A bulk exciton with Rashba coupling in both bands

In effective atomic units, H = ½p² + 0.25(σ_xp_y − σ_yp_x) − 0.1(τ_xp_y − τ_yp_x) − 1/r describes the relative motion at zero total momentum, with Pauli matrices σ and τ for the two carriers and no exchange. Enclose E, the lowest level with J_z = L_z + (σ_z + τ_z)/2 = 0, odd parity under x → −x combined with σ_xτ_x and odd parity in z, in the 3D continuum.

Bounds are rounded outwards (lower ones down, upper ones up). Gaps and percentages come from the printed numbers.

The mirror parity makes the two helicities opposite, so the couplings subtract. Without the attraction, H₀ has in this sector the lowest band ½p² − √((0.35p_y)² + (0.35p_x)²). Its minimum is at |p| = 0.35, where the energy is E₀ = −0.35²/2 = −0.06125. Below, a label (m, spin) stands for its normalized projection on the mirror sector.

Absorbing the coupling into a matrix gauge field costs at most (0.1225 + 0.1225)/2, so the diamagnetic inequality in z > 0 gives E ≥ −0.125 − 0.1225 = −0.2475. Giving 0.29p² to the attraction puts its lowest level in this sector, n = 2, at −0.125/0.58. Then the band of H₀ − 0.29p² starts at −0.35²/0.84 = −7/48. Together, E ≥ −0.3614. From above, the trial function r e^(−λr) with nℓ, m, spin = 2p, 0, ↑↓ has ⟨H⟩ = 0.5λ² − 0.5λ, and λ = 0.5 gives E ≤ −0.125.

To prove E ≥ ε, show that H − ε has no negative eigenvalue. For a share t of the kinetic energy, write H − ε = [t(p² + λ²)/2 − 1/r] + W. The bracket is diagonal in the Sturmians, which are Coulomb functions with the common exponent λ and ⟨1/r⟩ = 1. Its entries are tλn − 1, with n = radial nodes + ℓ + 1, so only the first few are negative. If W ≥ 0, then W ≥ WP(PWP)⁻¹PW for any projector P (Aronszajn), and with P on a few Sturmians that leaves a finite matrix. For one function φ, with w = ⟨s, Wφ⟩ on each Sturmian s, the determinant changes sign, so that one negative eigenvalue is lifted, if ⟨φ, Wφ⟩ + Σw²/(tλn − 1) < 0. Sturmians left out of a table have w = 0.

Take t = 0.56, λ = 0.7 and ε = −0.277. Then the band of H₀ − 0.28p² starts at −0.35²/0.88 = −49/352. That is at least ε + tλ²/2 = −0.1398, so W ≥ 0. For the single Sturmian φ with nℓ, m, spin = 2p, 0, ↑↓,
  Wφ = [0.616/r + 0.032 + 0.25(σ_xp_y − σ_yp_x) − 0.1(τ_xp_y − τ_yp_x)]φ.
The table has each operator's element between s and φ at λ = 1. By scaling, w is their sum with the weights 0.032/0.7 ≈ 0.045714, 0.25 and −0.1, plus 0.616 for s = φ.
s (nℓ, m, spin) | overlap | σ_xp_y − σ_yp_x | τ_xp_y − τ_yp_x | w | tλn − 1 | w²/(tλn − 1)
2p, 0, ↑↓ | 2 | 0 | 0 | 0.7074 | −0.216 | −2.317
3p, 0, ↑↓ | −1 | 0 | 0 | −0.04571 | 0.176 | 0.01187
3d, 1, ↓↓ | 0 | −√2 | √2 | −0.4950 | 0.176 | 1.392
The last column and ⟨φ, Wφ⟩ = 0.7074 add up to −0.21 < 0. That lifts the bracket's only negative entry, so E ≥ −0.277.

Now P takes all Sturmians with n ≤ N. The upper bound is Rayleigh–Ritz's in the same shells, with its own λ, and both are checked in interval arithmetic.
N | functions | λ | t | lower | upper | gap/binding | seconds, given λ
2 | 1 | 0.75 | 0.52 | −0.274 | −0.125 | 0.96 | 0.008
3 | 3 | 0.7 | 0.47 | −0.233 | −0.201 | 0.21 | 0.007
4 | 6 | 0.65 | 0.48 | −0.2192 | −0.2127 | 0.042 | 0.008
6 | 15 | 0.65 | 0.47 | −0.216184 | −0.216023 | 0.0010 | 0.008
8 | 28 | 0.65 | 0.47 | −0.21612149 | −0.2161186 | 1.9e-5 | 0.009
11 | 55 | 0.65 | 0.47 | −0.2161205063 | −0.2161205016 | 3.0e-8 | 0.01
The binding energy obeys 0.1548705016 ≤ E₀ − E ≤ 0.1548705063, and relative gaps use its lower end. The earlier lower bounds fall short of the best upper one by 20% (diamagnetic inequality), 94% (shared kinetic energy) and 39% (one-function projection).

Perturbation theory from −1/8 adds −0.1225 (ℓ = 2) at second order. Its total, −0.2475, is below the best lower bound by 20% of the binding energy.

Keeping only the lowest angular momenta, at N = 8 and the same λ, with t searched afresh:
max ℓ | its weight in ψ at N = 11 (uncertified) | lower | upper
1 | 0.5735 | −0.280 | −0.124
2 | 0.3462 | −0.233 | −0.203
3 | 0.0640 | −0.2192 | −0.2131
4 | 0.0141 | −0.21652 | −0.21568
5 | 0.0019 | −0.216173 | −0.216045

The best Ritz function's moments (uncertified), with the first trial's in brackets, are ⟨1/r⟩ ≈ 0.276 (0.250), ⟨r⟩ ≈ 4.48 (5.00), ⟨σ_xp_y − σ_yp_x⟩ ≈ −0.448 (0), ⟨τ_xp_y − τ_yp_x⟩ ≈ 0.448 (0) and ⟨σ·τ⟩ ≈ −1.56 (−3.00).

Other levels, bounded the same way:
sector | level | lower | upper | level − E ≥ | ≤
J_z = 0, even mirror parity, even in z | 1 | −0.52203 | −0.52202 | −0.30591 | −0.30589
J_z = 0, odd mirror parity, even in z | 1 | −0.61163 | −0.61162 | −0.39551 | −0.39549
J_z = 1, even in z | 1 | −0.57237 | −0.57236 | −0.35625 | −0.35623

The sector's lowest level of H + g(σ_xp_y − σ_yp_x) is concave in g, and its slope is the mean ⟨σ_xp_y − σ_yp_x⟩. So the chords between lower bounds at ±g and E ≤ −0.2161205016 enclose that mean.
g | lower at g | lower at −g | mean ≥ | ≤
0.07 | −0.2495944838 | −0.1869719210 | −0.479 | −0.416
0.007 | −0.2192750956 | −0.2130090490 | −0.4507 | −0.4444
0.0008 | −0.2164788498 | −0.2157627261 | −0.44794 | −0.44721